Proving Temple's hypothesis for ¹Σ⁺, ³Σ⁺ and ³Π in BeLiHe⁷⁺ (line with spacings R and 3R/2, R = 0.8 bohr)

Two electrons move in the continuum around fixed nuclei: Be, Li and He lie on a line in that order, with spacings R and 3R/2, where R = 0.8. In atomic units Ĥ = h₁ + h₂ + 1/r₁₂, with h = −∇²/2 − 4/r_Be − 3/r_Li − 2/r_He. Energies omit the nuclear repulsion, 12/0.8 + 6/1.2 + 8/2 = 24. The point group is C∞v, of whose rotations about the z axis only multiples of 45° are used to sort the states. In each of the sectors ¹Σ⁺ (totally symmetric), ³Σ⁺ and ³Π (transforming like x), the levels are E₀ ≤ E₁ ≤ …, with each multiplet counted once. How much repulsion must a bound on E₁ keep for Temple's inequality to bound E₀?

Bounds are rounded outwards (lower ones and ρ down, upper ones up). Gaps and widths come from the printed numbers, and the gaps are rounded up.

For a normalized ψ of K symmetrized correlated Gaussians, λ = ⟨Ĥ⟩ is an upper bound and r = (Ĥ − λ)ψ is the residual. If λ < ρ ≤ E₁, then (Ĥ − E₀)(Ĥ − ρ) ≥ 0, which gives Temple's E₀ ≥ λ − ‖r‖²/(ρ − λ). Even with half its kinetic energy, h is certified to stay above −24. So with T the electrons' kinetic energy and any s > 0, Ĥ + c ≥ (T + s)/2 for c = 48 + s/2. Dividing the product by Ĥ + c discounts the residual's short wavelengths, and gives the weighted bound E₀ ≥ λ − μ(ρ + c)/(ρ − λ) for a certified μ ≥ 2⟨r|(T + s)⁻¹|r⟩. Both norms are rounded up far enough to cover the rounding of λ.

The states of h below −1.91 are counted by the eigenvalues above 1 of its Birman–Schwinger kernel. Expanding that in 1950 Sturmians, with a bound on the rest, shows that eigenvalue number 31 is at most 0.98, so there are only 30: 10×σ + 6×π + 3×δ + φ. Gaussian orbitals |i⟩ approximate those, and 4×σ + 2×π more, marked °, allow for correlation. Bounds on their residuals prove h ≥ Σ eᵢ|i⟩⟨i| − 1.91(1 − P), where P projects on all 38. These are the main ones used below, with their radius about the centre of charge, their mean inverse distance from each kind of centre (which shows where they sit) and their e:

orbital | √⟨r²⟩ | ⟨1/r_Be⟩ | ⟨1/r_Li⟩ | ⟨1/r_He⟩ | e
1σ | 0.711 | 3.50 | 1.76 | 0.57 | −13.207
2σ | 0.651 | 1.92 | 2.84 | 0.81 | −9.816
3σ | 1.30 | 0.68 | 1.09 | 2.09 | −6.315
1π | 1.02 | 1.19 | 1.20 | 0.61 | −6.020
4σ | 1.5 | 1.12 | 0.85 | 0.58 | −4.896
2π | 1.4 | 0.83 | 0.85 | 0.76 | −4.151
5σ | 1.6 | 0.98 | 0.99 | 0.53 | −4.082
6σ | 1.7 | 0.84 | 0.91 | 1.06 | −3.412
3π | 2.1 | 0.64 | 0.69 | 0.47 | −3.205
4π | 2.1 | 0.60 | 0.58 | 0.65 | −2.709
5π | 2.7 | 0.49 | 0.49 | 0.44 | −2.353
10σ | 3.2 | 0.44 | 0.48 | 0.53 | −2.005
7π° | 1.6 | 1.84 | 1.09 | 0.53 | −0.987
14σ° | 1.7 | 1.90 | 1.85 | 1.29 | −0.217

Without repulsion a configuration has its bare energy, the sum of its e. A state with an electron outside P is only known to lie above −13.207 − 1.91 = −15.117, a ceiling on every bound from these orbitals. Bazley's projection restores part of the repulsion: by Cauchy–Schwarz, 1/r₁₂ is at least the operator that is (Q r₁₂ Q)⁻¹ on a set Q of configurations and 0 elsewhere, so that replacement lowers every level. A bound is set either by an eigenvalue of the matrix inside Q or by something left outside. Q starts from the lowest two configurations. Each later step adds the lowest one outside if that holds the bound down, and otherwise the one that gains most at that step. The first few give a certificate: with their bare energies D on a diagonal and a rounded matrix M ≥ Q r₁₂ Q, completing squares in D + M⁻¹ − x leaves as many negative ones as there are eigenvalues below x. That is done with the exact M⁻¹ and shown rounded, without terms under 0.0005, and rounding M and x can leave it a little below the table's row for the same configurations. The conclusions use each table's last row, and not these short certificates. Each table also shows how far below λ the two bounds on E₀ fall with that ρ, rounded up.

¹Σ⁺ has 14·15/2 (σ⊗σ) + 8·9/2 (π⊗π) + 3·4/2 (δ⊗δ) + 1·2/2 (φ⊗φ) = 148 configurations. With K = 256 (55 s), λ = −24.3532718, ‖r‖² = 1.06, s = 10, c = 53 and μ = 5.39×10⁻⁶.

added to Q | its bare energy | ρ set by | ρ | ρ − λ | Temple gap | weighted gap
nothing |  | 1σ 2σ | −23.023 | 1.3302718 | 0.797 | 0.0001215
(1σ)² | −13.207 − 13.207 = −26.414 | 1σ 2σ | −23.023 | 1.3302718 | 0.797 | 0.0001215
1σ 2σ | −13.207 − 9.816 = −23.023 | Q's matrix | −21.529 | 2.8242718 | 0.376 | 0.0000601
1σ 3σ | −13.207 − 6.315 = −19.522 | Q's matrix | −21.485 | 2.8682718 | 0.370 | 0.0000593
1σ 6σ | −13.207 − 3.412 = −16.619 | Q's matrix | −21.456 | 2.8972718 | 0.366 | 0.0000587
1σ 14σ° | −13.207 − 0.217 = −13.424 | Q's matrix | −21.435 | 2.9182718 | 0.364 | 0.0000584
1σ 10σ | −13.207 − 2.005 = −15.212 | Q's matrix | −21.415 | 2.9382718 | 0.361 | 0.0000580
all 148 |  | Q's matrix | −21.258 | 3.0952718 | 0.343 | 0.0000553

Dropping the repulsion already gives ρ > λ. For the first three, with x = −21.487:

rows of M | rows of M⁻¹, to four decimals | diagonal of D + M⁻¹ − x
0.616  −0.130  0.051 | 1.6887  0.3054  −0.0108 | −3.2383
−0.130  0.711  −0.222 | 0.3054  1.5217  0.1903 | −0.0143
0.051  −0.222  1.693 | −0.0108  0.1903  0.6160 | 2.5810

The quadratic form is about −3.238(v₁ − 0.094v₂ + 0.003v₃)² + 2.581(v₃ + 0.073v₂)² + 0.0007v₂². Outside Q nothing is below (2σ)² at −19.632, so E₁ ≥ −21.487, against the table's −21.485.

³Σ⁺ has 14·13/2 (σ⊗σ) + 8·7/2 (π⊗π) + 3·2/2 (δ⊗δ) = 122 configurations. With K = 256 (55 s), λ = −21.860858, ‖r‖² = 1.10, s = 10, c = 53 and μ = 1.04×10⁻⁵.

added to Q | its bare energy | ρ set by | ρ | ρ − λ | Temple gap | weighted gap
nothing |  | 1σ 3σ | −19.522 | 2.338858 | 0.471 | 0.000149
1σ 2σ | −13.207 − 9.816 = −23.023 | 1σ 3σ | −19.522 | 2.338858 | 0.471 | 0.000149
1σ 3σ | −13.207 − 6.315 = −19.522 | Q's matrix | −18.923 | 2.937858 | 0.375 | 0.000121
1σ 6σ | −13.207 − 3.412 = −16.619 | Q's matrix | −18.905 | 2.955858 | 0.373 | 0.000120
2σ 3σ | −9.816 − 6.315 = −16.131 | Q's matrix | −18.895 | 2.965858 | 0.371 | 0.000120
1σ 5σ | −13.207 − 4.082 = −17.289 | Q's matrix | −18.890 | 2.970858 | 0.371 | 0.000120
1σ 10σ | −13.207 − 2.005 = −15.212 | Q's matrix | −18.887 | 2.973858 | 0.370 | 0.000120
all 122 |  | Q's matrix | −18.861 | 2.999858 | 0.367 | 0.000119

Dropping the repulsion already gives ρ > λ. For the first three, with x = −18.906:

rows of M | rows of M⁻¹, to four decimals | diagonal of D + M⁻¹ − x
0.983  −0.173  −0.086 | 1.0442  0.1184  0.0695 | −3.0728
−0.173  1.710  −0.313 | 0.1184  0.6172  0.1114 | 0.0012
−0.086  −0.313  1.825 | 0.0695  0.1114  0.5703 | 2.8573

The quadratic form is about −3.073(v₁ − 0.039v₂ − 0.023v₃)² + 2.859(v₃ + 0.040v₂)² + 0.0012v₂². Outside Q nothing is below 1σ 4σ at −18.103, so E₁ ≥ −18.906, against the table's −18.905.

³Π has 14·8 (σ⊗π) + 8·3 (π⊗δ) + 3·1 (δ⊗φ) = 139 configurations. With K = 256 (85 s), λ = −18.18481, ‖r‖² = 1.06, s = 10, c = 53 and μ = 4.82×10⁻⁵. This ψ also reaches ³Φ, which Bazley's bound puts above −15.117.

added to Q | its bare energy | ρ set by | ρ | ρ − λ | Temple gap | weighted gap
nothing |  | 1σ 2π | −17.358 | 0.82681 | 1.29 | 0.00208
1σ 1π | −13.207 − 6.020 = −19.227 | 1σ 2π | −17.358 | 0.82681 | 1.29 | 0.00208
1σ 2π | −13.207 − 4.151 = −17.358 | Q's matrix | −16.695 | 1.48981 | 0.712 | 0.00118
1σ 5π | −13.207 − 2.353 = −15.560 | Q's matrix | −16.682 | 1.50281 | 0.706 | 0.00117
1σ 7π° | −13.207 − 0.987 = −14.194 | Q's matrix | −16.665 | 1.51981 | 0.698 | 0.00116
1σ 4π | −13.207 − 2.709 = −15.916 | Q's matrix | −16.648 | 1.53681 | 0.690 | 0.00115
2σ 4π | −9.816 − 2.709 = −12.525 | Q's matrix | −16.646 | 1.53881 | 0.689 | 0.00114
all 139 |  | Q's matrix | −16.629 | 1.55581 | 0.682 | 0.00113

Dropping the repulsion already gives ρ > λ. For the first three, with x = −16.683:

rows of M | rows of M⁻¹, to four decimals | diagonal of D + M⁻¹ − x
1.095  −0.164  −0.048 | 0.9302  0.1046  0.0296 | −1.6138
−0.164  1.546  −0.309 | 0.1046  0.6743  0.0820 | −0.0007
−0.048  −0.309  2.603 | 0.0296  0.0820  0.3944 | 1.5174

The quadratic form is about −1.614(v₁ − 0.065v₂ − 0.018v₃)² + 1.518(v₃ + 0.055v₂)² + 0.0015v₂². Outside Q nothing is below 1σ 3π at −16.412, so E₁ ≥ −16.683, against the table's −16.682.

Below, E₀ is enclosed by λ and the smallest gap. Separate Ritz calculations bound E₁ from above. The width of E₀'s enclosure is given relative to the ionization energy (the ion's ground energy, from a separate trial function, less this level's upper bound: −13.199 + 24.353 = 11.154 for ¹Σ⁺, −13.199 + 21.860 = 8.661 for ³Σ⁺, −13.199 + 18.184 = 4.985 for ³Π).

sector | leading configurations of E₀ → E₁ (uncertified) | E₀ | width | E₁ | E₁ − E₀
¹Σ⁺ | (1σ)² (97%) → 1σ 2σ (94%) | [−24.3533271, −24.3532718] | 0.00050% | [−21.258, −21.063] | [3.095, 3.291]
³Σ⁺ | 1σ 2σ (over 99%) → 1σ 3σ (99%) | [−21.860977, −21.860858] | 0.0014% | [−18.861, −18.840] | [2.999, 3.021]
³Π | 1σ 1π (98%) → 1σ 2π (96%) | [−18.18594, −18.18481] | 0.023% | [−16.629, −16.595] | [1.555, 1.591]

The second Ritz value of ψ's Gaussians, −18.834 in ³Σ⁺ and −16.587 in ³Π, is above E₁ and would be a false ρ. The lowest triplet is ³Σ⁺, as the same methods give ³Π ≥ −18.18594, ³Δ ≥ −16.074 and at least −15.117 in every other sector.